Choosing N-representability conditions beyond P, Q and G: 8 electrons in 7 orbitals of the cation C=C1CC[SH+]1

The cation C₄H₇S⁺ (SMILES C=C1CC[SH+]1, with its heavy atoms numbered from the left). Bond lengths in Å: C3–C4 1.53; C4–S 1.85; C3–H9 1.09. We keep 8 electrons in 7 localized RHF/6-31G orbitals, and freeze the other 38. Filled in the mean field: 1 = σ(C3–C4), 2 = σ(C4–S), 3 = σ(C3–H9), 4 = sp(S). Empty: 5 = σ*(C4–S), 6 = σ*(C3–C4), 7 = σ*(C3–H9).

H = Σ h_pq E_pq + ½ Σ (pq|rs)(E_pq E_rs − δ_qr E_ps), where E_pq = a_p†a_q + b_p†b_q, and a and b annihilate up and down electrons. Our bounds are for this finite model, defined by these rounded integrals, with h_pq = h_qp, (pq|rs) = (qp|rs) = (rs|pq) and all others zero. Repulsion integrals under 12 were replaced by their mean field. All energies are in millihartree.
h11 = −3556, h22 = −3355, h33 = −3072, h44 = −2933, h55 = −2720, h66 = −2654, h77 = −2178, h12 = −158, h13 = −121, h14 = 25, h15 = −90, h16 = −2, h17 = −44, h23 = 31, h24 = −168, h25 = −93, h26 = 81, h34 = −1, h35 = −17, h36 = −90, h37 = −262, h45 = 148, h56 = 62, h57 = 29, h67 = −14
(11|11) = 685, (11|22) = 367, (11|33) = 400, (11|44) = 210, (11|55) = 414, (11|66) = 621, (11|77) = 398, (22|22) = 564, (22|33) = 214, (22|44) = 384, (22|55) = 496, (22|66) = 357, (22|77) = 213, (33|33) = 686, (33|44) = 156, (33|55) = 226, (33|66) = 424, (33|77) = 637, (44|44) = 602, (44|55) = 349, (44|66) = 206, (44|77) = 156, (55|55) = 512, (55|66) = 405, (55|77) = 224, (66|66) = 614, (66|77) = 422, (77|77) = 643
(12|12) = 14, (13|13) = 17, (15|15) = 23, (16|16) = 153, (17|17) = 16, (24|24) = 30, (25|25) = 126, (26|26) = 13, (36|36) = 24, (37|37) = 158, (45|45) = 34, (56|56) = 22, (67|67) = 22
(11|12) = 14, (11|13) = 13, (11|25) = 107, (11|26) = −28, (11|36) = 32, (11|37) = 92, (11|45) = −28, (22|12) = 27, (22|15) = 28, (22|16) = −71, (22|24) = 35, (22|36) = 13, (22|37) = 30, (22|45) = −46, (22|56) = −17, (33|13) = 21, (33|16) = 101, (33|17) = 22, (33|25) = 34, (33|26) = −19, (33|35) = 17, (44|15) = 17, (44|16) = −20, (44|25) = −100, (44|37) = 16, (44|56) = −14, (55|12) = 20, (55|15) = 15, (55|16) = −98, (55|24) = 15, (55|25) = 68, (55|36) = 17, (55|37) = 31, (55|45) = −34, (66|25) = 105, (66|26) = −23, (66|36) = 22, (66|37) = 103, (66|45) = −28, (77|13) = 13, (77|16) = 103, (77|17) = 16, (77|25) = 32, (77|26) = −19, (77|35) = 15, (77|37) = −19
(12|15) = 16, (12|16) = −12, (12|56) = −14, (13|17) = 15, (13|36) = 17, (13|67) = 16, (15|26) = −13, (15|56) = −21, (16|25) = −46, (16|37) = 41, (17|36) = 15, (17|67) = 17, (24|45) = −29, (26|56) = 14, (36|67) = 19

How cheaply can we bound the energy E of the lowest singlet to within 0.2? The variational 2-RDM (two-electron reduced density matrix) lower bound, or bootstrap, is a semidefinite program. Its unknowns are the one- and two-body moments (expectation values), and it minimizes ⟨H⟩ under conditions that the true state meets. The moments that it finds, the minimizer, need not be those of any state. They can be taken real, and averaged over spin rotations. We start with the sum rules ⟨N⟩ = 8, ⟨E_pq N⟩ = 8⟨E_pq⟩ and ⟨S²⟩ = 0, and with ⟨O†O⟩ ≥ 0 for every O that removes two electrons (the P condition), adds two (Q) or moves one (G). At each step we try further conditions, going on to larger ones, up to a limit, if none gains much. We shortlist them by their results, and from that list keep the cheapest that meets the target, or else the cheapest that gains at least three quarters as much as the best.

For orbital 1, say, α1 = a1†a1, β1 = b1†b1, α1′ = 1 − α1, n1 = E11, m1 = 2 − n1, S1 is its spin, and z1, s1 and d1 project on zero, single and double occupation. A configuration lists the number of electrons in each orbital. The upper bound comes from a trial state, here the lowest singlet eigenvector, at −16540.184. Its main configurations, with their weights rounded down, are 2222000 97.0%, 2022200 0.96%, 2202002 0.78%, 0222020 0.70%, 1122110 0.19%, 1212011 0.11%. Numbers are computed in floating point unless they are called proved. Proved bounds are rounded outwards. Unproved energies and gains can be off by 1 in their last digit, as we round them so that they add up. Working uses the printed numbers, an expectation value given without working uses the unrounded moments, and a 0 may be a small number rounded.

Step 1. P, Q and G give −16542.851, which leaves a gap of 2.667. We show a few of the moments, rounded, in units of 10⁻⁴. We mostly pick ones that differ a lot from the trial state's, or that a test below depends on.
moment | meaning | trial state | minimizer
d7 | σ*(C3–H9) doubly occupied | 81 | 89
z3 | σ(C3–H9) empty | 81 | 90
m3n5 | holes in σ(C3–H9) times electrons in σ*(C4–S) | 5 | 89
n5n7 | electrons in σ*(C4–S) times electrons in σ*(C3–H9) | 4 | 88
S1·S7 | spin correlation of σ(C3–C4) and σ*(C3–H9) | 3 | 7
E61² | a pair from σ(C3–C4) to σ*(C3–C4) | −1689 | −1796
E13E76 | electrons from σ(C3–H9) to σ(C3–C4) and from σ*(C3–C4) to σ*(C3–H9) | −111 | −147
Against the trial state, the minimizer changes the terms of H that move no electrons by +3.30. Among the others, it saves most on moving a pair from σ(C3–C4) to σ*(C3–C4) (−1.63), then a pair from σ(C3–H9) to σ*(C3–H9) (−0.95), then a pair from σ(C4–S) to σ*(C4–S) (−0.84).
With K = n5 + n6 + n7 electrons excited, ⟨K(K − 1)⟩/⟨K⟩ would be 1 for double excitations alone. It is 1.04 in the trial state and 1.68 in the minimizer, whose excitations come in larger bunches.

To find the numbered tests, we scan thousands of simple inequalities at the minimizer, and pick a few that it breaks, favouring short ones with a large estimated gain. For contrast, we sometimes add one that it meets.

(1) The spin of σ(C3–C4) can couple to σ*(C3–H9) only while that holds one electron, and S1·S7 is −¾ in a singlet and ¼ in a triplet. So S1·S7 ≤ ¼ s7.
⟨¼ s7 − S1·S7⟩ = ¼(7) − 7 = −5.25, which is impossible. The trial state gives 0.3.

Erdahl's T2 condition is ⟨O†O + OO†⟩ ≥ 0 for any sum O of products of a creator followed by two annihilators. The three-body terms cancel.
(2) This tests the amplitude for moving two electrons from σ(C3–H9) and σ*(C3–C4) to σ(C3–C4) and σ*(C3–H9) with the T2 operators u = b3†a3a7, v = b3†a1a6 and w = b1†a3a6, writing (u,v) for ⟨u†v + vu†⟩.
(u,u) = ⟨α3β3′α7 + α3′β3α7′⟩ = ⟨α3′ − α3′β3′ − α3′α7 + β3′α7⟩ = 93 − 90 − 92 + 89 = 0
(v,v) = ⟨α1β3′α6 + α1′β3α6′⟩ = ⟨α1′ − α1′β3′ − α1′α6 + β3′α6⟩ = 100 − 21 − 98 + 21 = 2
(w,w) = ⟨β1′α3α6 + β1α3′α6′⟩ = ⟨α3′ − β1′α3′ + β1′α6 − α3′α6⟩ = 93 − 21 + 89 − 17 = 144
(u,v) = ⟨a3†a7†a6a1⟩ = −1
(u,w) = ⟨−a7†b1†b3a6⟩ = 32
(v,w) = ⟨−a3†b3†b1a1⟩ = −17
For O = 8u − 3v − 2w, (O,O) = 64(0) + 9(2) + 4(144) − 48(−1) − 32(32) + 12(−17) = −586, which is impossible. The trial state gives 154.

T1 is like T2, but for products of three annihilators. Braces limit O to some orbitals. Three sets in braces give the orbitals for each of O's three factors. Doublet or quartet limits O to that spin. We can ask that a few orbitals have a positive reduced density matrix, with only the electron numbers and spins that the other orbitals can complete. Its higher moments are new unknowns, shared with any other condition on those orbitals.
A condition's cost is its number of Lagrange multipliers: one for an equation or inequality, and r(r + 1)/2 for each spin block with r rows, which makes 3724 for P, Q and G. Its least eigenvalue is that of its matrix at the current minimizer, in the moments' units, with a row for each distinct product of operators. Its gain is the rise in the bound when we add it and solve again. A density matrix has a row for each allowed state. Higher moments are chosen to make the least eigenvalue as large as possible, even where kept conditions share them.
To search for good orbitals for a type of condition, we estimate the gains of many choices, solve with up to three of the most promising, and list the best. Other candidates may just take the orbitals of a numbered test. In all we solve with 15 conditions, and list 8.
condition | cost | least eigenvalue | gain
(1) alone | 1 | – | 0.017
(2) with any coefficients | 6 | −7.7 | 0.359
density matrix of {1,7} | 15 | −2.9 | 0.018
T2 on {3,7}†{3}{1,6} | 46 | −12 | 0.244
density matrix of {1,3,7} | 105 | −0.87 | 0.474
T2 on {1,3}†{1,3}{6,7} | 172 | −15 | 0.587
T1 on {1,3,6,7} | 220 | −12 | 0.935
quartet T2 on {1,3,6,7} | 300 | −11 | 0.906
We keep T1 on {1,3,6,7}, and the gap falls to 1.732.

Step 2. The unit is now 10⁻⁵.
moment | meaning | trial state | minimizer
d5 | σ*(C4–S) doubly occupied | 1109 | 1233
m1n5 | holes in σ(C3–C4) times electrons in σ*(C4–S) | 360 | 1007
m2n7 | holes in σ(C4–S) times electrons in σ*(C3–H9) | 43 | 1009
n5n7 | electrons in σ*(C4–S) times electrons in σ*(C3–H9) | 45 | 1140
E52² | a pair from σ(C4–S) to σ*(C4–S) | −19721 | −20388
⟨K(K − 1)⟩/⟨K⟩ is 1.58, against 1.04 in the trial state.

(3) X = α5 + α6 + β6 − α1′ − β1′ takes integer values, so X(X − 1) ≥ 0.
⟨½X(X − 1)⟩ = ⟨α1′ + β1′ + α1′β1′ − α1′α5 − β1′α5 − α1′α6 − β1′α6 − α1′β6 − β1′β6 + α5α6 + α5β6 + α6β6⟩ = 979 + 979 + 824 − 214 − 289 − 929 − 840 − 840 − 929 + 150 + 211 + 825 = −73, which is impossible. The trial state gives 48.

(4) This tests the amplitude for moving two electrons from σ(C3–C4) and σ*(C4–S) to σ(C4–S) and σ*(C3–C4) with the T2 operators u = b5†b1a5, v = a6†a2a5 and w = b5†b2a6.
(u,u) = ⟨β1α5β5′ + β1′α5′β5⟩ = ⟨α5 − β1′α5 + β1′β5 − α5β5⟩ = 1315 − 289 + 214 − 1233 = 7
(v,v) = ⟨α2α5α6′ + α2′α5′α6⟩ = ⟨α5 − α2′α5 + α2′α6 − α5α6⟩ = 1315 − 1190 + 135 − 150 = 110
(w,w) = ⟨β2β5′α6 + β2′β5α6′⟩ = ⟨α6 + β2′β5 − β2′α6 − β5α6⟩ = 973 + 1190 − 174 − 211 = 1778
(u,v) = ⟨a6†b1†b5a2⟩ = 69
(u,w) = ⟨a6†b2†b1a5⟩ = 366
(v,w) = 0
For O = 5u − 2v − w, (O,O) = 25(7) + 4(110) + 1778 − 20(69) − 10(366) + 4(0) = −2647, which is impossible. The trial state gives 1607. Mixing in 2647/4254 ≈ 62% of the trial state would repair it, so alone it can close at most that much of the gap.

(5) W = S2·S5 − 3 S1·S5 vanishes unless σ*(C4–S) has an unpaired electron. If only orbital 2 has one too, W ≥ −¾, and if only 1 has, W ≥ −¾. If both have, W is −½ in the quartet and ½ ± ½√13 in the doublets. So, rounding down, W ≥ −(11/8) s5.
⟨(11/8) s5 + S2·S5 − 3 S1·S5⟩ = (11/8)(166) + (−99) − 3(112) ≈ −207, which is impossible. The trial state gives 63. So alone it can close at most 207/270 ≈ 77% of the gap.

(6) Let T = S2 + S4 + S5, the spin of σ(C4–S), sp(S) and σ*(C4–S), and X = s2 − s4 − s5. If just 2 is singly occupied, X = 1 and a spin is left over, so T² ≥ ¾. Otherwise X ≤ 0. So T² ≥ ¾X.
⟨T² − ¾X⟩ = ⟨(3/2) s4 + (3/2) s5 + 2 S2·S4 + 2 S2·S5 + 2 S4·S5⟩ = (3/2)(59) + (3/2)(166) + 2(−35) + 2(−99) + 2(−9) = 51.5, so it holds. The trial state gives 129.

We solve with 19 conditions, and list 11.
condition | cost | least eigenvalue | gain
(4) alone | 1 | – | 0.098
(5) alone | 1 | – | 0.042
(6) alone | 1 | – | 0.000
(4) with any coefficients | 6 | −87 | 0.100
quartet T2 on {1,5}†{1,5,6}{2,5,6} | 78 | −82 | 0.199
(3) for every choice of orbitals | 105 | – | 0.010
(5) for every choice of orbitals | 210 | – | 0.045
quartet T1 on {1,2,3,5,6,7} | 210 | −60 | 0.097
T1 on {1,2,5,6} | 220 | −161 | 0.531
quartet T2 on {1,3,6,7} | 300 | −11 | 0.038
T2 on {1,2,5,6}†{5}{1,2,6} | 378 | −160 | 0.293
The last addition has cut the gain of quartet T2 on {1,3,6,7} from 0.906 to 0.038. We keep T1 on {1,2,5,6}, and the gap falls to 1.201.

Step 3.
moment | meaning | trial state | minimizer
m1n6 | holes in σ(C3–C4) times electrons in σ*(C3–C4) | 3237 | 3403
m3n5 | holes in σ(C3–H9) times electrons in σ*(C4–S) | 51 | 961
n5n7 | electrons in σ*(C4–S) times electrons in σ*(C3–H9) | 45 | 895
E31² | a pair from σ(C3–C4) to σ(C3–H9) | 277 | 413
E51E62 | electrons from σ(C3–C4) to σ*(C4–S) and from σ(C4–S) to σ*(C3–C4) | 63 | 1156
⟨K(K − 1)⟩/⟨K⟩ is 1.49, against 1.04 in the trial state.

(7) This tests the amplitude for moving a pair from σ(C3–C4) to σ(C4–S) with the T1 operators u = a1b1a6, v = a2b2a6 and w = a3b3a6.
(u,u) = ⟨α1β1α6 + α1′β1′α6′⟩ = ⟨α6 + α1′β1′ − α1′α6 − β1′α6⟩ = 964 + 780 − 896 − 805 = 43
(v,v) = ⟨α2β2α6 + α2′β2′α6′⟩ = ⟨α6 + α2′β2′ − α2′α6 − β2′α6⟩ = 964 + 1024 − 98 − 146 = 1744
(w,w) = ⟨α3β3α6 + α3′β3′α6′⟩ = ⟨α6 + α3′β3′ − α3′α6 − β3′α6⟩ = 964 + 846 − 109 − 129 = 1572
(u,v) = ⟨a2†b2†b1a1⟩ = 220
(u,w) = ⟨a3†b3†b1a1⟩ = 207
(v,w) = ⟨a3†b3†b2a2⟩ = −106
For O = 8u − v − w, (O,O) = 64(43) + 1744 + 1572 − 16(220) − 16(207) + 2(−106) = −976, which is impossible. The trial state gives 744.

T2′ extends T2 by letting each of its two squares add its own single annihilators, on any of the same orbitals, to O.
We solve with 26 conditions, and list 12.
condition | cost | least eigenvalue | gain
T1 on {6}{1,2,3}{1,2,3} | 51 | −24 | 0.040
quartet T1 on {1,2,3,5,6,7} | 210 | −76 | 0.107
T1 on {1,2,3,6} | 220 | −25 | 0.055
T1 on {1,3,5,6} | 220 | −38 | 0.083
density matrices of {1,2,6}, {1,5,6} and {3,5,7} | 315 | −9.2 | 0.105
T1 on {3,6}{1,3,5}{1,5,7} | 370 | −71 | 0.129
T2 on {2,5}†{1,6}{2,4,5} | 378 | −54 | 0.049
T2 on {1,2,5,6}†{5}{1,2,6} | 378 | −34 | 0.033
T1 on {1,6}{1,2,3,5}{2,3,5,6} | 573 | −69 | 0.273
T1 on {1,2,3,5,6} | 875 | −72 | 0.293
density matrix of {1,2,5,6} | 902 | −1.5 | 0.342
T2′ on {2,5}†{1,6}{2,4,5,6} | 925 | −60 | 0.074
We keep T1 on {1,6}{1,2,3,5}{2,3,5,6}, and the gap falls to 0.928.

Step 4. The unit is now 10⁻⁴.
moment | meaning | trial state | minimizer
m1n5 | holes in σ(C3–C4) times electrons in σ*(C4–S) | 36 | 73
m3n5 | holes in σ(C3–H9) times electrons in σ*(C4–S) | 5 | 89
n5n7 | electrons in σ*(C4–S) times electrons in σ*(C3–H9) | 4 | 86
E51E62 | electrons from σ(C3–C4) to σ*(C4–S) and from σ(C4–S) to σ*(C3–C4) | 6 | 92
E65E76 | electrons from σ*(C4–S) to σ*(C3–C4) and from σ*(C3–C4) to σ*(C3–H9) | −1 | −27
Against the trial state, the minimizer changes the terms of H that move no electrons by +2.07. Among the others, it saves most on moving two electrons from σ(C3–C4) and σ(C4–S) to σ*(C4–S) and σ*(C3–C4) (−0.59), then two electrons from σ(C3–C4) and σ(C3–H9) to σ*(C3–C4) and σ*(C3–H9) (−0.50), then a pair from σ(C4–S) to σ*(C4–S) (−0.27).
⟨K(K − 1)⟩/⟨K⟩ is 1.48, against 1.04 in the trial state.

(8) This tests the amplitude for moving an electron from σ*(C4–S) to σ*(C3–H9) with the T1 operators u = a1a5a6 and v = a1a6a7.
(u,u) = ⟨α1α5α6 + α1′α5′α6′⟩ = ⟨α1′ − α1′α5 − α1′α6 + α5α6⟩ = 96 − 16 − 88 + 12 = 4
(v,v) = ⟨α1α6α7 + α1′α6′α7′⟩ = ⟨α1′ − α1′α6 − α1′α7 + α6α7⟩ = 96 − 88 − 8 + 5 = 5
(u,v) = ⟨a7†a5α1′ − a7†a5α6⟩ = −3 − 7 = −10
For O = u + v, (O,O) = 4 + 5 + 2(−10) = −11, which is impossible. The trial state gives 6.

We solve with 25 conditions, and list 12. From a long list like this one we also drop some at random, but never the best of all.
condition | cost | least eigenvalue | gain
T1 on {1,3,5,7} | 220 | −4.1 | 0.039
T1 on {1,5,6,7} | 220 | −6.3 | 0.023
density matrices of {1,2,5}, {1,2,6}, {1,3,5} and {1,5,6} | 420 | −0.40 | 0.052
T1 on {1,7}{1,3,6}{1,3,4,5} | 735 | −7.2 | 0.087
quartet T2 on {1,2,3,6}†{1,5,6,7}{3,5,6,7} | 820 | −5.3 | 0.103
density matrix of {1,2,5,6} | 902 | −0.13 | 0.233
T2 on {2,5}†{1,6}{2,4,5,6,7} | 912 | −6.3 | 0.065
density matrices of {1,2,5,6} and {2,3,5,7} | 1804 | −0.54 | 0.369
T2 on {1,2,5,6}†{1,2}{2,4,5,6} | 2236 | −5.4 | 0.119
quartet T2 on {1,2,4,5,6}†{1,2,3,5}{2,3,4,5,6} | 2485 | −4.2 | 0.204
T1 on {1,3,4,5,6,7} | 2695 | −7.4 | 0.144
quartet T2 on {1,2,3,5,6,7} | 4095 | −11 | 0.374
We keep the density matrices of {1,2,5,6} and {2,3,5,7}, and the gap falls to 0.559.

Step 5. The unit is now 10⁻⁵.
moment | meaning | trial state | minimizer
m1n5 | holes in σ(C3–C4) times electrons in σ*(C4–S) | 360 | 565
m1n6 | holes in σ(C3–C4) times electrons in σ*(C3–C4) | 3237 | 3305
m3n6 | holes in σ(C3–H9) times electrons in σ*(C3–C4) | 212 | 396
n5n6 | electrons in σ*(C4–S) times electrons in σ*(C3–C4) | 244 | 440
E61E52 | electrons from σ(C3–C4) to σ*(C3–C4) and from σ(C4–S) to σ*(C4–S) | 7540 | 7876

(9) This tests the amplitude for moving two electrons from σ(C3–C4) and σ*(C3–C4) to σ(C3–H9) and σ*(C3–H9) with the T1 operators u = a1a5a6, v = a3a5a7 and w = a1a3a5.
(u,u) = ⟨α1α5α6 + α1′α5′α6′⟩ = ⟨α1′ − α1′α5 − α1′α6 + α5α6⟩ = 943 − 123 − 876 + 73 = 17
(v,v) = ⟨α3α5α7 + α3′α5′α7′⟩ = ⟨α3′ − α3′α5 − α3′α7 + α5α7⟩ = 903 − 44 − 862 + 41 = 38
(w,w) = ⟨α1α3α5 + α1′α3′α5′⟩ = ⟨α5 + α1′α3′ − α1′α5 − α3′α5⟩ = 1267 + 48 − 123 − 44 = 1148
(u,v) = ⟨a3†a7†a6a1⟩ = −27
(u,w) = ⟨a6†a3α1′ − a6†a3α5⟩ = 16 − (−77) = 93
(v,w) = ⟨−a7†a1α3′ + a7†a1α5⟩ = −10 + 28 = 18
For O = 16u + 10v − w, (O,O) = 256(17) + 100(38) + 1148 + 320(−27) − 32(93) − 20(18) = −2676, which is impossible. The trial state gives 2324. So alone it can close at most 2676/5000 ≈ 54% of the gap.

We solve with 12 conditions, and list 9.
condition | cost | least eigenvalue | gain
(9) alone | 1 | – | 0.004
T1 on {5}{1,3}{3,6,7} | 81 | −8.9 | 0.007
density matrices of {1,2,4}, {1,3,7}, {2,4,6} and {2,4,7} | 420 | −1.3 | 0.058
density matrix of {1,3,6,7} | 902 | −0.74 | 0.161
quartet T2 on {1,2,3,6}†{1,3,5,6,7}{2,3,5,6,7} | 1830 | −24 | 0.100
quartet T2 on {1,2,3,5,6,7} | 4095 | −53 | 0.167
all of T1 | 6958 | −57 | 0.214
T2′ on {1,3,4,6,7} | 10455 | −83 | 0.116
T2 on {1,3,4,5,6,7}†{1,6,7}{1,2,3,4,6,7} | 15831 | −48 | 0.116
We keep the density matrix of {1,3,6,7}, and the gap falls to 0.398.

Step 6. The unit is now 10⁻⁴.
moment | meaning | trial state | minimizer
m1n5 | holes in σ(C3–C4) times electrons in σ*(C4–S) | 36 | 50
n5n6 | electrons in σ*(C4–S) times electrons in σ*(C3–C4) | 24 | 39
n5n7 | electrons in σ*(C4–S) times electrons in σ*(C3–H9) | 4 | 16
E61E52 | electrons from σ(C3–C4) to σ*(C3–C4) and from σ(C4–S) to σ*(C4–S) | 754 | 777
E61E73 | electrons from σ(C3–C4) to σ*(C3–C4) and from σ(C3–H9) to σ*(C3–H9) | −556 | −574

We solve with 7 conditions, and list 6.
condition | cost | least eigenvalue | gain
quartet T1 | 630 | −2.8 | 0.026
quartet T2 on {1,2,4,5}†{1,3,4,5,6,7}{2,3,4,5,6,7} | 3570 | −2.2 | 0.072
all of T1 | 6958 | −4.1 | 0.126
quartet T2 on {1,2,3,4,5,6}†{1,3,4,5,6,7}{2,3,4,5,6,7} | 8001 | −2.7 | 0.139
T2 on {1,2,3,4,5,6}†{1,4,6}{1,4,5,6,7} | 9486 | −1.8 | 0.029
T2′ on {1,2,3,4,5,6} | 30201 | −6.4 | 0.212
We keep T2′ on {1,2,3,4,5,6}, and the gap falls to 0.186.

These six additions cost 33920, and meet the target. Leaving out each addition in turn would lose 0.000, 0.000, 0.000, 0.064, 0.128 and 0.212. So T1 on {1,6}{1,2,3,5}{2,3,5,6}, the costliest that the target can spare, could now be dropped, which would save 573 and leave a gap of 0.186. For comparison, P, Q and G would leave 0.497 with all of T1 at a cost of 6958, or 0.033 with all of T2′ at a cost of 74781.

For the conditions that we kept, the Lagrange multipliers write H as a constant plus terms with nonnegative expectation values (a sum-of-squares certificate, too long to print). Rounding them and the trial state, checking in exact arithmetic and rounding the result outwards proves −16540.371 ≤ E ≤ −16540.184.
Evaluating the certificate in the trial state shows where the remaining gap is, rounded so as to add up: 0.005 in P, 0.003 in Q, 0.094 in G, 0.025 in the density matrices of {1,2,5,6} and {2,3,5,7}, 0.022 in the density matrix of {1,3,6,7} and 0.037 in T2′ on {1,2,3,4,5,6}. The other conditions have under 0.001 each.